Sharing out the kinetic energy in H₇⁶⁺ as a piece of the square lattice

Nuclei 1–7, each of charge 1, are fixed in the xy plane at (0,0), (0,1), (0,2), (1,0), (1,1), (1,2) and (2,1), in units of 0.8. An electron in ℝ³, at distances r₁, …, r₇ from them, has H = −½Δ − 1/r₁ − … − 1/r₇ in atomic units. How well do fragments of fewer than 7 nuclei bound its ground energy E from below?

Bounds are rounded outwards (lower ones down, upper ones up). Gaps, and the percentages of them closed, come from the printed bounds.

The point group C₂v makes the sites within {1,3} and {4,6} equivalent. The distances are
site | to 1 | to 2 | to 3 | to 4 | to 5 | to 6 | to 7
1 | 0 | 0.8 | 1.6 | 0.8 | 1.13 | 1.79 | 1.79
2 | 0.8 | 0 | 0.8 | 1.13 | 0.8 | 1.13 | 1.6
4 | 0.8 | 1.13 | 1.79 | 0 | 0.8 | 1.6 | 1.13
5 | 1.13 | 0.8 | 1.13 | 0.8 | 0 | 0.8 | 0.8
7 | 1.79 | 1.6 | 1.79 | 1.13 | 0.8 | 1.13 | 0

If H is an average of Hamiltonians with charges on fewer sites, E is at least the average of their ground energies, since H's ground state is a trial state for each of these fragments. If each fragment's weight is shared among its images under C₂v, it's enough to match the total charges 2 on {1,3}, 1 on {2}, 2 on {4,6}, 1 on {5} and 1 on {7}. Single atoms do best with charge 7 each and the weights 2/7, 1/7, 2/7, 1/7 and 1/7, which gives E ≥ −24.5. For more sites, a search with linear programs picks weights, and charges in steps of 0.5. Beyond pairs it skips some sets of sites, favouring the most spread out. Pairs are certified in spheroidal coordinates, larger fragments by Birman–Schwinger.

With nearest-neighbour pairs:
−½Δ − 3/r₁ − 4/r₂ (sites 0.8 apart) ≥ −12.09, weight 1/4
−½Δ − 3/r₁ − 4/r₄ (sites 0.8 apart) ≥ −12.09, weight 5/12
−½Δ − 4/r₄ − 3/r₅ (sites 0.8 apart) ≥ −12.09, weight 1/12
−½Δ − 3/r₅ − 4/r₇ (sites 0.8 apart) ≥ −12.09, weight 1/4
The charges add up: (1/4)(3) + (5/12)(3) = 2 on {1,3}; (1/4)(4) = 1 on {2}; (5/12)(4) + (1/12)(4) = 2 on {4,6}; (1/12)(3) + (1/4)(3) = 1 on {5}; (1/4)(4) = 1 on {7}. So E ≥ −(1/4)(12.09) − (5/12)(12.09) − (1/12)(12.09) − (1/4)(12.09) ≥ −12.09.

With all pairs:
−½Δ − 3.5/r₁ − 3.5/r₅ (sites 1.13 apart) ≥ −9.80, weight 2/7
−½Δ − 3.5/r₁ − 3.5/r₆ (sites 1.79 apart) ≥ −8.21, weight 2/7
−½Δ − 3.5/r₂ − 3.5/r₇ (sites 1.6 apart) ≥ −8.51, weight 2/7
−½Δ − 3.5/r₄ − 3.5/r₆ (sites 1.6 apart) ≥ −8.51, weight 1/7
The charges add up: (2/7)(3.5) + (2/7)(3.5) = 2 on {1,3}; (2/7)(3.5) = 1 on {2}; (2/7)(3.5) + (1/7)(7) = 2 on {4,6}; (2/7)(3.5) = 1 on {5}; (2/7)(3.5) = 1 on {7}. So E ≥ −(2/7)(9.80) − (2/7)(8.21) − (2/7)(8.51) − (1/7)(8.51) ≥ −8.80.

With triples:
−½Δ − 2.5/r₁ − 2.5/r₃ − 2.5/r₅ (sites 1.6, 1.13, 1.13 apart) ≥ −8.09, weight 238/1555
−½Δ − 2.5/r₁ − 2.5/r₃ − 2.5/r₇ (sites 1.6, 1.79, 1.79 apart) ≥ −6.57, weight 102/1555
−½Δ − 2.5/r₁ − 2/r₅ − 2/r₆ (sites 1.13, 1.79, 0.8 apart) ≥ −6.92, weight 96/311
−½Δ − 3/r₁ − 2.5/r₆ − 2.5/r₇ (sites 1.79, 1.79, 1.13 apart) ≥ −7.73, weight 14/311
−½Δ − 2/r₂ − 2.5/r₄ − 2.5/r₆ (sites 1.13, 1.13, 1.6 apart) ≥ −7.24, weight 43/311
−½Δ − 2.5/r₂ − 2/r₄ − 2.5/r₇ (sites 1.13, 1.6, 1.13 apart) ≥ −7.24, weight 90/311
The charges add up: (238/1555)(5) + (102/1555)(5) + (96/311)(2.5) + (14/311)(3) = 2 on {1,3}; (43/311)(2) + (90/311)(2.5) = 1 on {2}; (96/311)(2) + (14/311)(2.5) + (43/311)(5) + (90/311)(2) = 2 on {4,6}; (238/1555)(2.5) + (96/311)(2) = 1 on {5}; (102/1555)(2.5) + (14/311)(2.5) + (90/311)(2.5) = 1 on {7}. So E ≥ −(238/1555)(8.09) − (102/1555)(6.57) − (96/311)(6.92) − (14/311)(7.73) − (43/311)(7.24) − (90/311)(7.24) ≥ −7.25.

With quadruples:
−½Δ − 2/r₁ − 2/r₃ − 2/r₅ − 1/r₇ (sites 1.6, 1.13, 1.79, 1.13, 1.79, 0.8 apart) ≥ −6.87, weight 1/2
−½Δ − 2/r₂ − 2/r₄ − 2/r₆ − 1/r₇ (sites 1.13, 1.13, 1.6, 1.6, 1.13, 1.13 apart) ≥ −6.82, weight 1/2
The charges add up: (1/2)(4) = 2 on {1,3}; (1/2)(2) = 1 on {2}; (1/2)(4) = 2 on {4,6}; (1/2)(2) = 1 on {5}; (1/2)(1) + (1/2)(1) = 1 on {7}. So E ≥ −(1/2)(6.87) − (1/2)(6.82) ≥ −6.85.

All 7 nuclei together, with 11 Sturmian shells each, give −6.5997 ≤ E ≤ −6.5952 in 1.3 s. Gaps are measured from −6.5952.
fragments | site sets tried | lower | gap/(−E) | previous gap closed | added time
atoms | 5 | −24.5 | 271% | – | –
nearest-neighbour pairs | 5 | −12.09 | 83% | 69% | 0.2 s
all pairs | 13 | −8.80 | 33% | 60% | 0.3 s
triples | 11 | −7.25 | 9.9% | 70% | 17 s
quadruples | 9 | −6.85 | 3.9% | 61% | 13 s

By weight, the chosen pairs are 1.52 apart, against 1.20 over all 21 pairs. Searching again without one pair and its equivalents takes −8.80 to −9.20 for {1,5}, −9.17 for {2,7}, −9.00 for {4,6} and −8.88 for {1,6}. The pair bound lets each fragment choose its own state, with these uncertified moments:
state | ⟨−½Δ⟩ | ⟨1/r⟩ at 1,3 | ⟨1/r⟩ at 2 | ⟨1/r⟩ at 4,6 | ⟨1/r⟩ at 5 | ⟨1/r⟩ at 7
{1,5}, charges 3.5, 3.5 | 5.37 | 2.17 | – | – | 2.17 | –
{1,6}, charges 3.5, 3.5 | 5.68 | 1.98 | – | 1.98 | – | –
{2,7}, charges 3.5, 3.5 | 5.53 | – | 2.01 | – | – | 2.01
{4,6}, charges 3.5, 3.5 | 5.53 | – | – | 2.01 | – | –
all 7 | 1.9 | 1.03 | 1.43 | 1.15 | 1.70 | 0.957
On average they pay 5.53 of kinetic energy for 14.3 of attraction, where the real state pays 1.9 for 8.5.

The nuclei repel by at least 19.41, so the −12.09 from nearest-neighbour pairs, unlike the atoms' bound, puts this geometry above −0.5, the energy of hydrogen and 6 distant bare nuclei.